Ground-state conditions that use the Hamiltonian: 10 electrons in 7 orbitals of CuSH with its Cu–S bond stretched to 3.90 Å

CuSH, with its Cu–S bond stretched from 2.14 to 3.90 Å. It lies in the xy plane. Bond lengths in Å: S–H 1.34. We keep 10 electrons in 7 atom-centred combinations of RHF/def2-SVP orbitals, and freeze the other 36. They are 1 = sp(S→H), 2 = s(H), 3 = s(S), 4 = dxy(Cu), 5 = s(Cu), 6 = p(S→Cu), 7 = pz(S).

H = Σ h_pq E_pq + ½ Σ (pq|rs)(E_pq E_rs − δ_qr E_ps), where E_pq = a_p†a_q + b_p†b_q, and a and b annihilate up and down electrons. Our bounds are for this finite model, defined by these rounded integrals, with h_pq = h_qp, (pq|rs) = (qp|rs) = (rs|pq) and all others zero. Repulsion integrals under 2 were replaced by their mean field. All energies are in millihartree.
h11 = −3531, h22 = −2869, h33 = −3657, h44 = −2765, h55 = −1902, h66 = −3263, h77 = −3249, h12 = −354, h13 = −258, h14 = −1, h15 = 2, h16 = −45, h23 = −104, h24 = 1, h25 = −4, h26 = −16, h35 = −23, h36 = −96, h56 = 9
(11|11) = 594, (11|22) = 429, (11|33) = 456, (11|44) = 133, (11|55) = 135, (11|66) = 447, (11|77) = 454, (22|22) = 782, (22|33) = 286, (22|44) = 121, (22|55) = 122, (22|66) = 313, (22|77) = 318, (33|33) = 547, (33|44) = 134, (33|55) = 135, (33|66) = 445, (33|77) = 455, (44|44) = 1021, (44|55) = 368, (44|66) = 149, (44|77) = 133, (55|55) = 281, (55|66) = 149, (55|77) = 135, (66|66) = 458, (66|77) = 407, (77|77) = 464
(12|12) = 17, (13|13) = 58, (16|16) = 41, (17|17) = 43, (23|23) = 9, (26|26) = 4, (27|27) = 4, (36|36) = 84, (37|37) = 89, (45|45) = 7, (56|56) = 2, (67|67) = 26
(11|12) = 24, (11|13) = 62, (11|16) = 7, (11|23) = −2, (11|35) = 3, (11|56) = −5, (22|12) = 30, (22|13) = 57, (22|16) = 6, (22|23) = −45, (22|25) = −5, (22|26) = −8, (22|35) = 3, (22|36) = −5, (33|12) = −17, (33|13) = −26, (33|16) = −10, (33|23) = 23, (33|26) = 2, (33|35) = 3, (33|36) = −12, (33|56) = −6, (44|13) = −2, (44|14) = 2, (44|16) = 5, (44|25) = −2, (44|26) = 3, (44|35) = −5, (44|36) = 18, (44|56) = −7, (55|13) = −2, (55|16) = 5, (55|26) = 3, (55|35) = −3, (55|36) = 17, (66|13) = 23, (66|16) = 11, (66|23) = 5, (66|35) = 3, (66|36) = 21, (66|56) = −2, (77|13) = 26, (77|16) = 3, (77|23) = 5, (77|35) = 3, (77|36) = 4, (77|56) = −3
(12|13) = 16, (12|16) = 2, (12|23) = −4, (12|36) = −2, (13|16) = 2, (13|23) = −16, (13|26) = −2, (13|36) = −10, (15|36) = −2, (16|23) = −2, (16|36) = 26, (16|56) = 2, (17|27) = 2, (17|37) = 30, (17|67) = 4, (23|36) = 2, (26|36) = 3, (27|37) = 3, (35|36) = −4, (36|56) = 4, (37|67) = 8

We want to raise a lower bound on the energy E of the lowest singlet by using that it is an eigenstate, and not just any state. The variational 2-RDM (two-electron reduced density matrix) lower bound, or bootstrap, is a semidefinite program. Its unknowns are the one- and two-body moments (expectation values), and it minimizes ⟨H⟩ under conditions that the true state meets. The moments that it finds, the minimizer, need not be those of any state. They can be taken real, and averaged over spin rotations and the changes of orbitals' signs that leave H unchanged. They obey the sum rules ⟨N⟩ = 10, ⟨E_pq N⟩ = 10⟨E_pq⟩ and ⟨S²⟩ = 0, with ⟨b_p†a_q S₊⟩ = 0 since S₊ = Σ a_p†b_p annihilates a singlet. The usual conditions are ⟨O†O⟩ ≥ 0 for every O that removes two electrons (the P condition), adds two (Q) or moves one (G), and each splits into a singlet and a triplet block by the spin of O. We first tried the removal, attachment and spin-flip conditions below on top of P, Q and G, with thresholds just under the exact ones, but together they closed under 1% of the gap. So, to give them more to do, we start with P and Q alone. At each step we try further conditions, going on to larger ones, up to a limit, if none gains much. We shortlist them by their results, and from that list keep the cheapest that gains at least half as much as the best.

For orbital 1, say, α1 = a1†a1, β1 = b1†b1, α1′ = 1 − α1, n1 = E11, m1 = 2 − n1, q1 = n1 − 1, S1 is its spin, and z1 and s1 project on zero and single occupation. A configuration lists the number of electrons in each orbital. The upper bound comes from a trial state, here the lowest singlet eigenvector, at −18598.886. Its main configurations, with their weights rounded down, are 1122112 48.6%, 2022112 20.3%, 0222112 13.0%, 1122022 9.8%, 2022022 3.3%, 0222022 3.2%. Numbers are computed in floating point unless they are called proved. Proved bounds are rounded outwards. Unproved energies and gains can be off by 1 in their last digit, as we round them so that they add up. Working uses the printed numbers, an expectation value given without working uses the unrounded moments, and a 0 may be a small number rounded.

If O takes the state into sectors whose energies are all at least E + Δ, then ⟨O†[H, O]⟩ ≥ Δ⟨O†O⟩. With O a combination of single annihilators (removal) or creators (attachment), this is a matrix condition on the two-body moments, as in the extended Koopmans theorem. For spin flips, O is a combination of the a_p†b_q, and we add the same inequality for O†, which cancels the three-body terms.

We need proved thresholds Δ. The trial state proves E ≤ −18598.886, and P, Q and G prove these bounds on the neighbouring sectors, all rounded outwards.
Removing an electron gives a doublet, at least −18372.530. So removal energies are at least −18372.530 − (−18598.886) ≥ 226.
Adding an electron gives a doublet, at least −18610.344. So attachment energies are at least −18610.344 − (−18598.886) ≥ −12.
Flipping a spin gives a triplet, at least −18586.828. So spin-flip energies are at least −18586.828 − (−18598.886) ≥ 12.

Step 1. P and Q give −18633.931, which leaves a gap of 35.045. We show a few of the moments, rounded, in units of 10⁻³. We mostly pick ones that differ a lot from the trial state's, or that a test below depends on.
moment | meaning | trial state | minimizer
m4 | holes in dxy(Cu) | 0 | 170
q6 | excess electrons in p(S→Cu) | 165 | 399
q1m4 | excess electrons in sp(S→H) times holes in dxy(Cu) | 0 | −185
q1q6 | excess electrons in sp(S→H) times excess electrons in p(S→Cu) | 1 | −336
S2·S5 | spin correlation of s(H) and s(Cu) | 18 | −139
S5·S7 | spin correlation of s(Cu) and pz(S) | 0 | −103
E23 | an electron from s(S) to s(H) | 1 | 17
Against the trial state, the minimizer changes the terms of H that move no electrons by −97.89. Among the others, it saves most on moving an electron from s(S) to s(H) (−6.68), then an electron from s(S) to sp(S→H) (−5.53).

The largest Δ at which each condition holds in the trial state is 236 for removal, −5 for attachment and 14 for spin flips, and in the minimizer 304, −70 and 1. That leaves out the eigenvectors of the right-hand side's matrix with eigenvalues under 0.0001.

At each step we search separately for broken removal, attachment and spin-flip inequalities, and reserve up to two numbered tests for them in this step, and up to one in each later step, even if other kinds of test promise more. To find the other numbered tests, we scan thousands of simple inequalities at the minimizer, and pick a few that it breaks, favouring short ones with a large estimated gain. For contrast, we sometimes add one that it meets.

(1) This tests the energy of flipping a spin in dxy(Cu), with O = a4†b4. We write out the commutator's largest terms, with the moments as plain numbers, and add the others last.
⟨[O†, [H, O]]⟩ = ⟨−E24 + 2 E14m4 + (56/3) S4·S5 − E14⟩ = −(−0.0014) + 2(0.0005) + (56/3)(0) − 0.0003 ≈ 0
⟨O†O + OO†⟩ = ⟨m4 − 2 z4⟩ = 0.1697
With Δ = 12, ⟨[O†, [H, O]]⟩ − Δ⟨O†O + OO†⟩ = 0 − 12(0.1697) ≈ −2.04, which is impossible. The trial state gives 0.

(2) This tests the energy of adding an electron to dxy(Cu), with O = a4†.
⟨O†[H, O]⟩ = ⟨−221.25 m4 + 182.25 m4q5 + 74.5 m4q6 + 66.5 q1m4 + 60.5 q2m4 − 66.5 m4m7 − 67 m3m4 + …⟩ = −221.25(0.1697) + 182.25(0.1696) + 74.5(0.1689) + 66.5(−0.1848) + 60.5(0.0875) − 66.5(0.062) − 67(0.0095) + (−0.1) ≈ −5.91
⟨O†O⟩ = ⟨½ m4⟩ = 0.0848
With Δ = −12, ⟨O†[H, O]⟩ − Δ⟨O†O⟩ = −5.91 + 12(0.0848) ≈ −4.89, which is impossible. The trial state gives 0.

(3) X = α1 + β1 + α6 + β6 − β7′ − 2 takes integer values, so X(X − 1) ≥ 0.
⟨½X(X − 1)⟩ = ⟨3 − 2 α1 − 2 β1 − 2 α6 − 2 β6 + 3 β7′ + α1β1 + α1α6 + β1α6 + α1β6 + β1β6 − α1β7′ − β1β7′ + α6β6 − α6β7′ − β6β7′⟩ = 3000 − 2(524) − 2(524) − 2(699) − 2(699) + 3(66) + 180 + 275 + 280 + 280 + 275 − 60 − 54 + 404 − 66 − 66 = −246, which is impossible. The trial state gives 171.

Erdahl's T1 condition is ⟨O†O + OO†⟩ ≥ 0 for any sum O of products of three annihilators. The three-body terms cancel. T2 is like T1, but for products of a creator followed by two annihilators. Braces limit O to some orbitals.
A condition's cost is its number of Lagrange multipliers: one for an equation or inequality, and r(r + 1)/2 for each spin block with r rows, which makes 3724 for P, Q and G. Its least eigenvalue is that of its matrix at the current minimizer, in the moments' units, with a row for each distinct product of operators. Its gain is the rise in the bound when we add it and solve again.
To search for good orbitals for a type of condition, we estimate the gains of many choices, solve with up to three of the most promising, and list the best. Other candidates may just take the orbitals of a numbered test. In all we solve with 14 conditions, and list 10.
condition | cost | least eigenvalue | gain
(2) alone | 1 | – | 5.975
(1) alone | 1 | – | 5.958
removal energies ≥ 226 | 28 | – | 0.000
attachment energies ≥ −12 | 28 | – | 5.976
T2 on {1,5} | 39 | −105 | 2.076
(3) for every choice of orbitals | 105 | – | 11.055
T1 on {1,2,5,6} | 220 | −99 | 20.984
spin-flip energies ≥ 12 | 1225 | – | 6.458
triplet G | 1225 | −51 | 9.309
singlet G | 1225 | −271 | 31.344
We keep T1 on {1,2,5,6}, and the gap falls to 14.061.

Step 2.
moment | meaning | trial state | minimizer
m4 | holes in dxy(Cu) | 0 | 160
s6 | p(S→Cu) singly occupied | 823 | 644
q1m7 | excess electrons in sp(S→H) times holes in pz(S) | 1 | 103
S4·S7 | spin correlation of dxy(Cu) and pz(S) | 0 | −105
E13 | an electron from s(S) to sp(S→H) | 7 | 25

(4) The spin of s(Cu) can couple to p(S→Cu) only while that holds one electron, and S5·S6 is −¾ in a singlet and ¼ in a triplet. So S5·S6 ≥ −¾ s6.
⟨¾ s6 + S5·S6⟩ = ¾(644) + (−504) = −21, which is impossible. The trial state gives 1.6.

(5) This tests a diagonal element of T1 on sp(S→H), s(H) and pz(S), with u = a1a2b7, writing (u,v) for ⟨u†v + vu†⟩.
(u,u) = ⟨α1α2β7 + α1′α2′β7′⟩ = ⟨β7′ + α1α2 − α1β7′ − α2β7′⟩ = 59 + 36 − 57 − 49 = −11, which is impossible. The trial state gives 2.

We can ask that a few orbitals have a positive reduced density matrix, with only the electron numbers and spins that the other orbitals can complete. Its higher moments are new unknowns, shared with any other condition on those orbitals. The stability condition is ⟨[O†, [H, O]]⟩ ≥ 0 for every combination O of the E_pq, which keeps N and S and so can't lower the energy. A density matrix has a row for each allowed state. Higher moments are chosen to make the least eigenvalue as large as possible, even where kept conditions share them.
We solve with 14 conditions, and list 10.
condition | cost | least eigenvalue | gain
(4) alone | 1 | – | 0.372
attachment energies ≥ −12 | 28 | – | 7.467
removal energies ≥ 226 | 28 | – | 0.000
T2 on {5,6} | 39 | −15 | 0.392
density matrix of {1,2,7} | 91 | −6.1 | 6.688
T1 on {1,2,4,7} | 220 | −27 | 5.042
triplet G | 1225 | −63 | 4.292
spin-flip energies ≥ 12 | 1225 | – | 7.472
singlet G | 1225 | −132 | 11.366
stability condition | 1225 | – | 0.000
The last addition has raised the gain of attachment energies ≥ −12 from 5.976 to 7.467. We keep attachment energies ≥ −12, and the gap falls to 6.594.

Step 3. The unit is now 10⁻⁴.
moment | meaning | trial state | minimizer
m7 | holes in pz(S) | 5 | 294
z7 | pz(S) empty | 3 | 32
S5·S7 | spin correlation of s(Cu) and pz(S) | 0 | −279
E13 | an electron from s(S) to sp(S→H) | 74 | 181
E13² | a pair from s(S) to sp(S→H) | −221 | −459

(6) An orbital that is empty or doubly occupied acts as a spin ½ (Anderson's pseudospin), which adding a pair flips. W = ¼[(n1 − 1)(n2 − 1) + (E12² + E21²)] is a product of the pseudospins of sp(S→H) and s(H). It is ¼ or −¾ if neither is singly occupied, and otherwise 0. So W ≤ ¼(1 − s2).
⟨¼(1 − s2) − W⟩ = ⟨¼ − ¼ s2 − ¼ q1q2 − ½ E21²⟩ = 2500 − ¼(6104) − ¼(−3761) − ½(3797) = 15.75, so it holds. The trial state gives 44.

(7) X = β5 + α7′ − β7′ takes integer values, so X(X − 1) ≥ 0.
⟨½X(X − 1)⟩ = ⟨β7′ + β5α7′ − β5β7′ − α7′β7′⟩ = 147 + (−39) − 147 − 32 = −71, which is impossible. The trial state gives 0.

We solve with 12 conditions, and list 8.
condition | cost | least eigenvalue | gain
density matrix of {5,7} | 15 | −18 | 1.628
removal energies ≥ 226 | 28 | – | 0.000
T1 on {1,2,7} | 37 | −117 | 1.512
T2 on {1,2} | 39 | −70 | 1.973
(7) for every choice of orbitals | 42 | – | 1.903
triplet G | 1225 | −111 | 3.362
singlet G | 1225 | −118 | 4.231
spin-flip energies ≥ 12 | 1225 | – | 0.017
The last addition has cut the gain of spin-flip energies ≥ 12 from 7.472 to 0.017. We keep singlet G, and the gap falls to 2.363.

Step 4.
moment | meaning | trial state | minimizer
m7 | holes in pz(S) | 5 | 214
z7 | pz(S) empty | 3 | 46
S5·S7 | spin correlation of s(Cu) and pz(S) | 0 | −163
E13 | an electron from s(S) to sp(S→H) | 74 | 90
E17² | a pair from pz(S) to sp(S→H) | −128 | −289
Against the trial state, the minimizer changes the terms of H that move no electrons by −0.74. Among the others, it saves most on moving an electron from s(S) to sp(S→H) (−0.74), then a pair from pz(S) to sp(S→H) (−0.69), then a pair from s(S) to sp(S→H) (−0.46).

(8) Let T = S3 + S5 + S7, the spin of s(S), s(Cu) and pz(S), and X = s5 − s3 − s7. If just 5 is singly occupied, X = 1 and a spin is left over, so T² ≥ ¾. Otherwise X ≤ 0. So T² ≥ ¾X.
⟨T² − ¾X⟩ = ⟨(3/2) s3 + (3/2) s7 + 2 S3·S5 + 2 S3·S7 + 2 S5·S7⟩ = (3/2)(75) + (3/2)(122) + 2(−44) + 2(2) + 2(−163) = −114.5, which is impossible. The trial state gives 27.9.

(9) The spin of pz(S) can't pair fully with s(Cu) and p(S→Cu) at once. They have spin j ≤ 1, and its product with a spin ½ is at least −(j + 1)/2. So S7·(S5 + S6) ≥ −s7.
⟨s7 + S5·S7 + S6·S7⟩ = 122 + (−163) + (−2) = −43, which is impossible. The trial state gives 0.

We solve with 12 conditions, and list 8.
condition | cost | least eigenvalue | gain
(9) alone | 1 | – | 0.134
removal energies ≥ 226 | 28 | – | 0.000
T2 on {5,7} | 39 | −47 | 0.645
density matrix of {3,5,7} | 91 | −5.4 | 0.650
(8) for every choice of orbitals | 105 | – | 0.653
T1 on {1,2,3,7} | 220 | −68 | 0.718
triplet G | 1225 | −47 | 0.869
spin-flip energies ≥ 12 | 1225 | – | 0.015
We keep T2 on {5,7}, and the gap falls to 1.718.

Step 5.
moment | meaning | trial state | minimizer
z7 | pz(S) empty | 3 | 10
S1·S5 | spin correlation of sp(S→H) and s(Cu) | −190 | −302
S5·S7 | spin correlation of s(Cu) and pz(S) | 0 | −64
E13² | a pair from s(S) to sp(S→H) | −221 | −297
E17² | a pair from pz(S) to sp(S→H) | −128 | −250

(10) W = 5 S5·S7 − 3 S1·S7 vanishes unless pz(S) has an unpaired electron. If only orbital 5 has one too, W ≥ −15/4, and if only 1 has, W ≥ −¾. If both have, W is ½ in the quartet and −4 or 3 in the doublets. So W ≥ −4 s7.
⟨4 s7 + 5 S5·S7 − 3 S1·S7⟩ = 4(85) + 5(−64) − 3(18) = −34, which is impossible. The trial state gives 0.

Three sets in braces give the orbitals for each of O's three factors.
We solve with 13 conditions, and list 9.
condition | cost | least eigenvalue | gain
(10) alone | 1 | – | 0.016
removal energies ≥ 226 | 28 | – | 0.000
T2 on {4,7} | 39 | −0.25 | 0.008
density matrix of {1,5,7} | 91 | −0.52 | 0.035
T1 on {1,2,3,6} | 220 | −13 | 0.264
density matrices of {1,2,5}, {1,2,6} and {1,2,7} | 273 | −2.9 | 0.889
T2 on {1,2}†{5,6}{1,2,3} | 378 | −25 | 0.574
spin-flip energies ≥ 12 | 1225 | – | 0.019
triplet G | 1225 | −24 | 0.346
We keep the density matrices of {1,2,5}, {1,2,6} and {1,2,7}, and the gap falls to 0.829.

How much does the threshold matter? The least spin-flip energy, from the sectors' lowest eigenvalues, is 14.1. We impose the spin-flip condition with several thresholds, valid or not.
Δ | bound at the start | with our other additions
−188 | −18633.931 | −18599.715
12 | −18627.473 | −18599.706
19 | −18625.255 | −18593.529
64 | over 100 above the trial state | over 100 above the trial state
114 | over 100 above the trial state | over 100 above the trial state
From Δ = 19 on, a result lies above the trial state's −18598.886. So a threshold that is only guessed can give a false bound.

T2′ extends T2 by letting each of its two squares add its own single annihilators, on any of the same orbitals, to O.
Our five additions cost 1785. Leaving out each addition in turn would lose 0.047, 0.070, 0.746, 0.005 and 0.889. For comparison, P, Q and G leave 1.854 alone, or 0.018 with all of T2′.

For the conditions that we kept, the Lagrange multipliers write H as a constant plus terms with nonnegative expectation values (a sum-of-squares certificate, too long to print). Rounding them and the trial state, checking in exact arithmetic and rounding the result outwards proves −18599.716 ≤ E ≤ −18598.886.
Evaluating the certificate in the trial state shows where the remaining gap is, rounded so as to add up: 0.086 in P, 0.349 in Q, 0.026 in T1 on {1,2,5,6}, 0.005 in attachment energies ≥ −12, 0.237 in singlet G and 0.126 in the density matrices of {1,2,5}, {1,2,6} and {1,2,7}. The other condition has under 0.001.